Concavity between exact solutions for a linear rotor in an axial field

(a) A linear rotor has H = L² + V with V = −7 cos θ − 4 cos²θ, in units of its rotational constant. E₀ is its lowest energy. Enclose E₀ using nearby potentials whose lowest states are known in closed form.
(b) As in (a), with V = −(21/2) cos θ − 9 cos²θ.

Bounds, including those on roots, are rounded outwards (lower ones down, upper ones up). Gaps and percentages come from the rounded numbers as printed.

(a) The ground state has no node, so work among functions of θ alone. Here ∇²ψ = ψ″ + ψ′ cot θ, with weight sin θ. With c = cos θ ∈ [−1, 1], V = −4c² − 7c.

Let λ be the coefficient of c in V, here −7. The lowest level E(λ) is a minimum of linear functions, so it is concave. With φ = e^(2c),
  Hφ = [(λ + 4)c − 4]φ
  H(cφ) = [(λ + 8)c² − 2c − 4]φ
  H(c²φ) = [(λ + 12)c³ + 2c² − 8c − 2]φ
At λ = −4N − 4, H keeps polynomials of degree N in c, times φ. The N + 1 eigenfunctions so found have at most N nodes in 0 < θ < π, so they are the lowest.

N = 0, λ = −4: E = −4.

N = 1, λ = −8: the matrix [[−4, −4], [−4, −2]] has the characteristic polynomial E² + 6E − 8, with lowest root −3 − √17, between −7.1232 and −7.1231.

N = 2, λ = −12: the matrix [[−4, −4, −2], [−8, −2, −8], [0, −4, 2]] has the characteristic polynomial E³ + 4E² − 68E − 16, with lowest root between −10.3941 and −10.394.

The chord from N = 0 to 1 lies under the curve, so E₀ ≥ (1/4)(−4) + (3/4)(−7.1232) ≥ −6.3424. The chord from N = 2 to 1, continued, lies over it: E₀ ≤ (5/4)(−7.1231) − (1/4)(−10.3941) ≤ −6.3053.

A rough trial state does no better. Take ψ = 1 + 4c + 4c², so that ψ′ = (−8c − 4) sin θ. Averaging over the normalized measure, ⟨cⁿ⁺²⟩/⟨cⁿ⟩ = (n + 1)/(n + 3) and odd moments vanish, so ⟨c²⟩ = 1/3, ⟨c⁴⟩ = 1/5 and ⟨c⁶⟩ = 1/7. Then
  norm = ⟨16c⁴ + 32c³ + 24c² + 8c + 1⟩ = 16/5 + 8 + 1 = 61/5
  kinetic = ⟨−64c⁴ − 64c³ + 48c² + 64c + 16⟩ = −64/5 + 16 + 16 = 96/5
  potential = ⟨−64c⁶ − 240c⁵ − 320c⁴ − 200c³ − 60c² − 7c⟩ = −64/7 − 64 − 20 = −652/7
and E₀ ≤ (96/5 − 652/7)/(61/5) = −2588/427 < −6.0608.

So −6.3424 ≤ E₀ ≤ −6.3053, a gap of 0.79% of the zero-point energy (4.68). Numerically (uncertified) E₀ ≈ −6.32449. On the same scale the lower bound misses it by 0.38%, and the upper bounds −6.3053 and −6.0608 by 0.41% and 5.6%.

(b) With c = cos θ ∈ [−1, 1], V = −9c² − 21c/2.

Let λ be the coefficient of c in V, here −21/2. With φ = e^(3c),
  Hφ = [(λ + 6)c − 9]φ
  H(cφ) = [(λ + 12)c² − 7c − 6]φ
  H(c²φ) = [(λ + 18)c³ − 3c² − 12c − 2]φ
At λ = −6N − 6, H keeps polynomials of degree N in c, times φ.

N = 0, λ = −6: E = −9.

N = 1, λ = −12: the matrix [[−9, −6], [−6, −7]] has the characteristic polynomial E² + 16E + 27, with lowest root −8 − √37, between −14.0828 and −14.0827.

N = 2, λ = −18: the matrix [[−9, −6, −2], [−12, −7, −12], [0, −6, −3]] has the characteristic polynomial E³ + 19E² − 33E − 531, with lowest root between −19.2834 and −19.2833.

The chord from N = 0 to 1 lies under the curve, so E₀ ≥ (1/4)(−9) + (3/4)(−14.0828) ≥ −12.8121. The chord from N = 2 to 1, continued, lies over it: E₀ ≤ (5/4)(−14.0827) − (1/4)(−19.2834) ≤ −12.7825.

A rough trial state does no better. Take ψ = 1 + 8c + 9c², so that ψ′ = (−18c − 8) sin θ. Averaging over the normalized measure, ⟨cⁿ⁺²⟩/⟨cⁿ⟩ = (n + 1)/(n + 3) and odd moments vanish, so ⟨c²⟩ = 1/3, ⟨c⁴⟩ = 1/5 and ⟨c⁶⟩ = 1/7. Then
  norm = ⟨81c⁴ + 144c³ + 82c² + 16c + 1⟩ = 81/5 + 82/3 + 1 = 668/15
  kinetic = ⟨−324c⁴ − 288c³ + 260c² + 288c + 64⟩ = −324/5 + 260/3 + 64 = 1288/15
  potential = ⟨−729c⁶ − 4293c⁵/2 − 2250c⁴ − 1005c³ − 177c² − 21c/2⟩ = −729/7 − 450 − 59 = −4292/7
and E₀ ≤ (1288/15 − 4292/7)/(668/15) = −13841/1169 < −11.8400.

So −12.8121 ≤ E₀ ≤ −12.7825, a gap of 0.44% of the zero-point energy (6.70). Numerically (uncertified) E₀ ≈ −12.79876. On the same scale the lower bound misses it by 0.20%, and the upper bounds −12.7825 and −11.8400 by 0.24% and 14%.